The mean radius and mean inverse square radius of a muon around an exponentially smeared nucleus, for l = 0

One particle moves in the 3D continuum with H = −½∇² + V, where V = −1/r + (1/r + 3/2) exp(−3r). Its lowest state with angular momentum l = 0 is ψ, with energy E₀. Enclose the mean radius ⟨r⟩ and the mean inverse square radius ⟨1/r²⟩, using trial functions that are exp(−κr) times a polynomial of n terms. Bounds are rounded outwards. Widths are taken from the printed bounds; other table entries, intermediate steps and diagnostics use unrounded values.

The bound τ is rounded up, except where it multiplies another number. The table's energies E and the margin after “within” are rounded up too.

The exponential terms are positive, so V ≥ −1/r, and the second l = 0 level is at least that Coulomb problem's, β = −1/8.

Take the radial trial function φ = (1 + r)g, with g = exp(−r). Averages over the density g²r² are [rᵏ exp(−μr)] = 4(k + 2)!/(2 + μ)^(k + 3). Hφ = hg, with h = −1/r + 1/2 − r/2 + (1/r + 5/2 + 3r/2) exp(−3r). The squared norm is 1 + 3 + 3 = 7, while [(1 + r)h] = −1 − 1/2 − 3/2 + 4/25 + 28/125 + 96/625 + 144/3125 = −7551/3125 = −2.41632 and [h²] ≈ 0.837088. So E ≈ −0.34519, which before rounding leaves the variance σ² ≈ 0.00042890. By Temple and Eckart, φ's angle to ψ has tan θ ≤ τ = σ/(β − E) = 0.020710/0.22019 ≈ 0.09406.

A small angle alone does not bound an unbounded A. But expanding ⟨ψ|A|φ⟩ about either state shows that their means differ by at most τ(Δ + Δ_ψ), where Δ and Δ_ψ are the standard deviations of A in φ and ψ. For A = r, φ has ⟨A⟩ = 15/7 ≈ 2.143 and ⟨A²⟩ = 81/14, so Δ = 1.093. The gap limits ψ's spread: Aψ's excited part has the energy ½⟨A′²⟩, so Δ_ψ² ≤ ⟨A′²⟩/(2(β − E)) ≤ 1.507². So ⟨A⟩ ≤ 2.143 + 0.09406×(1.093 + 1.507) ≈ 2.388. From below, A ≥ 0 is enough (Weinhold): ⟨A⟩ ≥ ⟨ψ|A|φ⟩²/2.143 ≥ (2.143 − 0.09406×1.093)²/(2.143(1 + τ²)) ≈ 1.925.

For A = 1/r², whose variance diverges, Hardy's inequality for l = 0 gives A ≤ 8T. For l = 0, the kinetic energy T obeys T/2 − 1/r ≥ −1, so T ≤ 2(H + 1). The error δ = φ − ψ cos θ has ‖δ‖² ≤ τ²/(1 + τ²) = 0.00877 and, by Temple, ⟨δ|H − E₀|δ⟩ = E − E₀ ≤ σ²/(β − E) = 0.00195. So ⟨δ|T|δ⟩ ≤ 2(0.00195 + 0.00877×0.6548) ≈ 0.0154. In φ, ⟨A⟩ = 5/7 ≈ 0.7143, and since √⟨A⟩ is a norm, cos θ √⟨A⟩ in ψ is within 0.351 of 0.8452. That gives [0.24, 1.45].

Each row takes the round κ with the least τ, in a range set by a numerical estimate of ⟨r⟩, with round coefficients up to n = 2 and Ritz vectors beyond, all evaluated in exact rationals. The times leave out the search:
n | κ | ms | E | σ | τ | ⟨r⟩ in φ | in ψ | ⟨1/r²⟩ in φ | in ψ
1 | 1/2 | 0.9 | −0.320312 | 0.154 | 0.787 | 3.000 | [0.55, 5.62] | 0.5000 | [0.0, 16.4]
2 | 1 | 0.8 | −0.345188 | 0.0207 | 0.0941 | 2.143 | [1.92, 2.39] | 0.7143 | [0.24, 1.45]
3 | no smaller τ found | – | – | – | – | – | – | – | –
4 | 1 | 3 | −0.345511 | 0.0137 | 0.0620 | 2.135 | [1.99, 2.30] | 0.7407 | [0.39, 1.20]
6 | 3/4 | 5 | −0.345510 | 0.0116 | 0.0528 | 2.135 | [2.01, 2.28] | 0.7409 | [0.44, 1.13]
8 | 7/5 | 9 | −0.345519 | 0.00195 | 0.00884 | 2.134 | [2.114, 2.158] | 0.7411 | [0.685, 0.800]
12 | 8/5 | 17 | −0.345519 | 4.23×10⁻⁵ | 0.000192 | 2.13452 | [2.13408, 2.13503] | 0.7411 | [0.7398, 0.7424]

The last intervals are 0.045% and 0.35% of their middles wide. Finite differences (uncertified) give ⟨r⟩ = 2.135 and ⟨1/r²⟩ = 0.7411, and the rest of the spectrum from −0.104, so β keeps 91% of the gap. The worked φ's true tan θ is 0.021, against 0.095. For ⟨r⟩, the true Δ_ψ is 1.12, against the last row's bound of 1.51.